Four spins coupled to two boson modes

X and Z are Pauli matrices, a string is a product of them, and a₁ and a₂ annihilate bosons. Enclose the lowest eigenvalue E₀ of
  (a) H = −X₁ − X₂ − X₃ − 2X₄ + 2a₁†a₁ + (a₁ + a₁†)(Z₁ + Z₂ + Z₃ + Z₄) + 2a₂†a₂ + (a₂ + a₂†)(Z₂ + Z₃)
  (b) H = −X₁ − 4X₂ − 2X₃ − 2X₄ + 4a₁†a₁ + (a₁ + a₁†)(2Z₁ + Z₂ + Z₃ + Z₄) + 2a₂†a₂ + (a₂ + a₂†)(Z₂ + 2Z₃)
  (c) H = −X₁ − 4X₂ − X₃ − X₄ + 4a₁†a₁ + (a₁ + a₁†)(Z₁ + 2Z₂ + 2Z₃ + 2Z₄) + a₂†a₂ + (a₂ + a₂†)(Z₂ − Z₃)
  (d) H = −4X₁ − 2X₂ − 4X₃ − 2X₄ + a₁†a₁ + (a₁ + a₁†)(Z₁ + 2Z₂ + Z₃ + 2Z₄) + a₂†a₂ + (a₂ + a₂†)(Z₂ + Z₃)

Bounds are rounded outwards (lower ones down, upper ones up). Percentages come from the rounded numbers as printed.

(a) A mode of frequency ω that couples to a spin operator Q has ωa†a + (a + a†)Q = ω(a + Q/ω)†(a + Q/ω) − Q²/ω. The first term is nonnegative, and is dropped. Here Q²/ω is
  (Z₁ + Z₂ + Z₃ + Z₄)²/2 = 2 + Z₁Z₂ + Z₁Z₃ + Z₁Z₄ + Z₂Z₃ + Z₂Z₄ + Z₃Z₄, for a₁
  (Z₂ + Z₃)²/2 = 1 + Z₂Z₃, for a₂
so H ≥ −3 + K, with K = −X₁ − X₂ − X₃ − 2X₄ − Z₁Z₂ − Z₁Z₃ − Z₁Z₄ − 2Z₂Z₃ − Z₂Z₄ − Z₃Z₄. On any set of mutually anticommuting strings P, Σ⟨P⟩² ≤ 1, because the operator Σ⟨P⟩P has the mean Σ⟨P⟩² and squares to that same number. These inequalities can be added with weights. The weighted sets
  3 × {X₁, Z₁Z₂}
  1 × {X₁, Z₁Z₃}
  2 × {X₃, Z₁Z₃}
  4 × {X₂, Z₂Z₃}
  2 × {X₃, Z₂Z₃}
  3 × {X₄, Z₁Z₄}
  3 × {X₄, Z₂Z₄}
  1 × {X₃, Z₃Z₄}
  2 × {X₄, Z₃Z₄}
add up to 4⟨X₁⟩² + 4⟨X₂⟩² + 5⟨X₃⟩² + 8⟨X₄⟩² + 3⟨Z₁Z₂⟩² + 3⟨Z₁Z₃⟩² + 3⟨Z₁Z₄⟩² + 6⟨Z₂Z₃⟩² + 3⟨Z₂Z₄⟩² + 3⟨Z₃Z₄⟩² ≤ 21. By Cauchy–Schwarz, with each squared coupling divided by its coefficient in that sum,
  ⟨K⟩² ≤ 21·(1/4 + 1/4 + 1/5 + 4/8 + 1/3 + 1/3 + 1/3 + 4/6 + 1/3 + 1/3) = 371/5,
so E₀ ≥ −11.6140.

For an upper bound, give the spins (⟨Z⟩, ⟨X⟩) = (−0.96, 0.28), (−0.96, 0.28), (−0.96, 0.28), (−0.8, 0.6), so that ⟨Q⟩ is −3.68 for a₁ and −1.92 for a₂. A coherent state with a = −⟨Q⟩/ω adds −⟨Q⟩²/ω, and ⟨H⟩ = −0.28 − 0.28 − 0.28 − 2·0.6 − 0.5·13.5424 − 0.5·3.6864 = −10.6544.

Hence −11.6140 ≤ E₀ ≤ −10.6544, a gap of 9.0% of the trial energy's depth below the mean over all spin states with no bosons (at 0).

(b) Here Q²/ω is
  (2Z₁ + Z₂ + Z₃ + Z₄)²/4 = 7/4 + Z₁Z₂ + Z₁Z₃ + Z₁Z₄ + (1/2)Z₂Z₃ + (1/2)Z₂Z₄ + (1/2)Z₃Z₄, for a₁
  (Z₂ + 2Z₃)²/2 = 5/2 + 2Z₂Z₃, for a₂
so H ≥ −17/4 + K, with K = −X₁ − 4X₂ − 2X₃ − 2X₄ − Z₁Z₂ − Z₁Z₃ − Z₁Z₄ − (5/2)Z₂Z₃ − (1/2)Z₂Z₄ − (1/2)Z₃Z₄. The weighted sets
  3 × {X₁, Z₁Z₂}
  1 × {X₂, Z₁Z₂}
  4 × {X₃, Z₁Z₃}
  11 × {X₂, Z₂Z₃}
  4 × {X₄, Z₁Z₄}
  2 × {X₄, Z₂Z₄}
  2 × {X₃, Z₃Z₄}
add up to 3⟨X₁⟩² + 12⟨X₂⟩² + 6⟨X₃⟩² + 6⟨X₄⟩² + 4⟨Z₁Z₂⟩² + 4⟨Z₁Z₃⟩² + 4⟨Z₁Z₄⟩² + 11⟨Z₂Z₃⟩² + 2⟨Z₂Z₄⟩² + 2⟨Z₃Z₄⟩² ≤ 27. By Cauchy–Schwarz,
  ⟨K⟩² ≤ 27·(1/3 + 16/12 + 4/6 + 4/6 + 1/4 + 1/4 + 1/4 + (25/4)/11 + (1/4)/2 + (1/4)/2) = 5427/44,
so E₀ ≥ −15.3559.

For an upper bound, give the spins (⟨Z⟩, ⟨X⟩) = (0.96, 0.28), (0.8, 0.6), (0.96, 0.28), (0.8, 0.6), so that ⟨Q⟩ is 4.48 for a₁ and 2.72 for a₂. Then ⟨H⟩ = −0.28 − 4·0.6 − 2·0.28 − 2·0.6 − 0.25·20.0704 − 0.5·7.3984 = −13.1568.

Hence −15.3559 ≤ E₀ ≤ −13.1568, a gap of 17% of the trial energy's depth below the mean over all spin states with no bosons (at 0).

(c) Here Q²/ω is
  (Z₁ + 2Z₂ + 2Z₃ + 2Z₄)²/4 = 13/4 + Z₁Z₂ + Z₁Z₃ + Z₁Z₄ + 2Z₂Z₃ + 2Z₂Z₄ + 2Z₃Z₄, for a₁
  (Z₂ − Z₃)²/1 = 2 − 2Z₂Z₃, for a₂
so H ≥ −21/4 + K, with K = −X₁ − 4X₂ − X₃ − X₄ − Z₁Z₂ − Z₁Z₃ − Z₁Z₄ − 2Z₂Z₄ − 2Z₃Z₄. The weighted sets
  4 × {X₂, Z₁Z₂}
  3 × {X₁, Z₁Z₃}
  1 × {X₁, Z₁Z₄}
  2 × {X₄, Z₁Z₄}
  8 × {X₂, Z₂Z₄}
  4 × {X₃, Z₃Z₄}
  2 × {X₄, Z₃Z₄}
add up to 4⟨X₁⟩² + 12⟨X₂⟩² + 4⟨X₃⟩² + 4⟨X₄⟩² + 4⟨Z₁Z₂⟩² + 3⟨Z₁Z₃⟩² + 3⟨Z₁Z₄⟩² + 8⟨Z₂Z₄⟩² + 6⟨Z₃Z₄⟩² ≤ 24. By Cauchy–Schwarz,
  ⟨K⟩² ≤ 24·(1/4 + 16/12 + 1/4 + 1/4 + 1/4 + 1/3 + 1/3 + 4/8 + 4/6) = 100,
so E₀ ≥ −61/4 = −15.25.

For an upper bound, give the spins (⟨Z⟩, ⟨X⟩) = (0.96, 0.28), (0.8, 0.6), (0.96, 0.28), (0.96, 0.28), so that ⟨Q⟩ is 6.4 for a₁ and −0.16 for a₂. Then ⟨H⟩ = −0.28 − 4·0.6 − 0.28 − 0.28 − 0.25·40.96 − 0.0256 = −13.5056.

Hence −15.25 ≤ E₀ ≤ −13.5056, a gap of 13% of the trial energy's depth below the mean over all spin states with no bosons (at 0).

(d) Here Q²/ω is
  (Z₁ + 2Z₂ + Z₃ + 2Z₄)²/1 = 10 + 4Z₁Z₂ + 2Z₁Z₃ + 4Z₁Z₄ + 4Z₂Z₃ + 8Z₂Z₄ + 4Z₃Z₄, for a₁
  (Z₂ + Z₃)²/1 = 2 + 2Z₂Z₃, for a₂
so H ≥ −12 + K, with K = −4X₁ − 2X₂ − 4X₃ − 2X₄ − 4Z₁Z₂ − 2Z₁Z₃ − 4Z₁Z₄ − 6Z₂Z₃ − 8Z₂Z₄ − 4Z₃Z₄. The weighted sets
  2 × {X₁, Z₁Z₂}
  1 × {X₁, Z₁Z₃}
  3 × {X₃, Z₂Z₃}
  2 × {X₁, Z₁Z₄}
  2 × {X₂, Z₂Z₄}
  2 × {X₄, Z₂Z₄}
  2 × {X₃, Z₃Z₄}
add up to 5⟨X₁⟩² + 2⟨X₂⟩² + 5⟨X₃⟩² + 2⟨X₄⟩² + 2⟨Z₁Z₂⟩² + ⟨Z₁Z₃⟩² + 2⟨Z₁Z₄⟩² + 3⟨Z₂Z₃⟩² + 4⟨Z₂Z₄⟩² + 2⟨Z₃Z₄⟩² ≤ 14. By Cauchy–Schwarz,
  ⟨K⟩² ≤ 14·(16/5 + 4/2 + 16/5 + 4/2 + 16/2 + 4 + 16/2 + 36/3 + 64/4 + 16/2) = 4648/5,
so E₀ ≥ −42.4894.

For an upper bound, give the spins (⟨Z⟩, ⟨X⟩) = (0.96, 0.28), (1, 0), (0.96, 0.28), (1, 0), so that ⟨Q⟩ is 5.92 for a₁ and 1.96 for a₂. Then ⟨H⟩ = −4·0.28 − 4·0.28 − 35.0464 − 3.8416 = −41.128.

Hence −42.4894 ≤ E₀ ≤ −41.128, a gap of 3.3% of the trial energy's depth below the mean over all spin states with no bosons (at 0).